Is LiSNa linear or bent?

Let ρ be the departure of the Li–S–Na angle of LiSNa from 180°, in radians, and model the bend as motion in a whole plane with radius ρ. In cm⁻¹,

H = −1.07∇² + V, V = −370.2ρ² + 22.9ρ⁴ + 97.2ρ⁶.

V was fitted to CCSD(T)/def2-TZVPP energies along a relaxed scan to ρ = 1.4 (rms error 0.5 cm⁻¹), and K = 1.07 comes from the mass-weighted length of that path's inner part; the rounded numbers define H. Its levels E(n, ℓ) have n radial nodes and angular momentum ℓ. Bound γ = 1 − 4[E(0,1) − E(0,0)]/[E(1,0) − E(0,0)], which is −1 for a harmonic linear molecule and +1 for a rigidly bent one. All claims are about this model, not about experiment.

Bounds, including derived ones, are rounded outwards (lower ones down, upper ones up). Slacks come from the printed numbers.

V is lowest, −250.94, at an angle of 121.3°. Put t = ρ². The uncertainty relation in sector ℓ is ⟨−∇²⟩⟨t⟩ ≥ (ℓ + 1)², so a line under V(t) gives a bound. V exceeds its tangent at t = b by (22.9 + 194.4b + 97.2t)(t − b)². For ℓ = 0, b = 1.0524 gives −251.95 + 2√(1.07·0.96026362), so E(0,0) ≥ −250. For ℓ = 1, b = 1.057 gives −255.16 + 4√(1.07·4.0004084), so E(0,1) ≥ −247. For ℓ = 2, b = 1.064 gives −260.09 + 6√(1.07·8.6503936), so E(0,2) ≥ −242.

From above, the radial function ρ^p exp(−kt) has ⟨tʲ⟩ = (p + 1)…(p + j)/(2k)ʲ and kinetic energy 2Kk(1 + ℓ²/p), or 2Kk at ℓ = 0. For ℓ = 0, p = 17 and k = 9.01 give kinetic energy 19.281 and ⟨V⟩ = −369.789 + 24.119 + 113.621, so E(0,0) ≤ −212.76. For ℓ = 1, p = 17 and k = 9 give kinetic energy 20.393 and ⟨V⟩ = −370.200 + 24.172 + 114.000, so E(0,1) ≤ −211.63. For ℓ = 2, p = 17 and k = 8.96 give kinetic energy 23.686 and ⟨V⟩ = −371.853 + 24.389 + 115.534, so E(0,2) ≤ −208.24.

Barta's bound, the least local energy Hψ/ψ of a nodeless radial function, can follow the shape of V. The function exp(−22.43t)(1 + 0.589t)^60 has local energy

(−55.2548 − 970.451t + 1080.08t² − 751.275t³ + 122.446t⁴ + 33.7207t⁵)/(1 + 0.589t)²,

which dips to −214.572 at t = 0.68 and −214.511 at t = 1.2. The table gives its minimum, checked by Sturm's theorem, and each bound's slack, which is its distance to the opposite bound in the last row of the final table, relative to the zero-point energy 37.24.

ℓ | Barta's function | bound | slack | slack of the tangent | slack from above
0 | exp(−22.43t)(1 + 0.589t)^60 | −214.58 | 2.4% | 97% | 2.5%
1 | ρ exp(−22.23t)(1 + 0.561t)^60 | −213.55 | 2.7% | 93% | 2.5%
2 | ρ² exp(−22.02t)(1 + 0.535t)^60 | −210.4 | 3.4% | 88% | 2.4%

E(1,0) has a node, so Barta's bound does not reach it. Write V = −707.625 + 354.6ρ² + (314.5 + 97.2ρ²)(ρ² − 1.5)², and replace the square of R = ρ² − 1.5 by RPR ≤ R², where P projects on N states of the oscillator in front (and likewise for ρR, with ρ times those states), as Bazley and Fox do. That lowers every level and leaves a finite matrix. With Ritz values from above, in N + 2 states:

N | E(0,0) | E(0,1) | E(0,2) | E(1,0) | γ | time
3 | [−418, −167] | [−382, −181] | [−346, −188] | [−357, −64] | no bound | 10 ms
6 | [−222.1, −213.4] | [−215.1, −212.3] | [−211.5, −208.8] | [−174, −140] | [0.00, 1.00] | 10 ms
9 | [−213.81, −213.68] | [−212.600, −212.540] | [−209.188, −209.123] | [−145.2, −143.5] | [0.925, 0.939] | 20 ms
12 | [−213.6987, −213.6957] | [−212.5520, −212.5495] | [−209.1291, −209.1279] | [−143.655, −143.636] | [0.93436, 0.93471] | 20 ms
15 | [−213.69616, −213.69609] | [−212.54967, −212.54964] | [−209.12802, −209.12799] | [−143.64084, −143.63993] | [0.934536, 0.934543] | 30 ms

So in this model LiSNa is close to the bent limit. Its ground level lies below the barrier to linearity, by about 214 cm⁻¹. E(1,0) − E(0,2), which is zero for an oscillator, lies in [65.487, 65.489].

Gaps and ratios use the printed bounds unless stated. Intermediate decimals and uncertified values are each rounded from full precision. The verdict uses the row N = 15.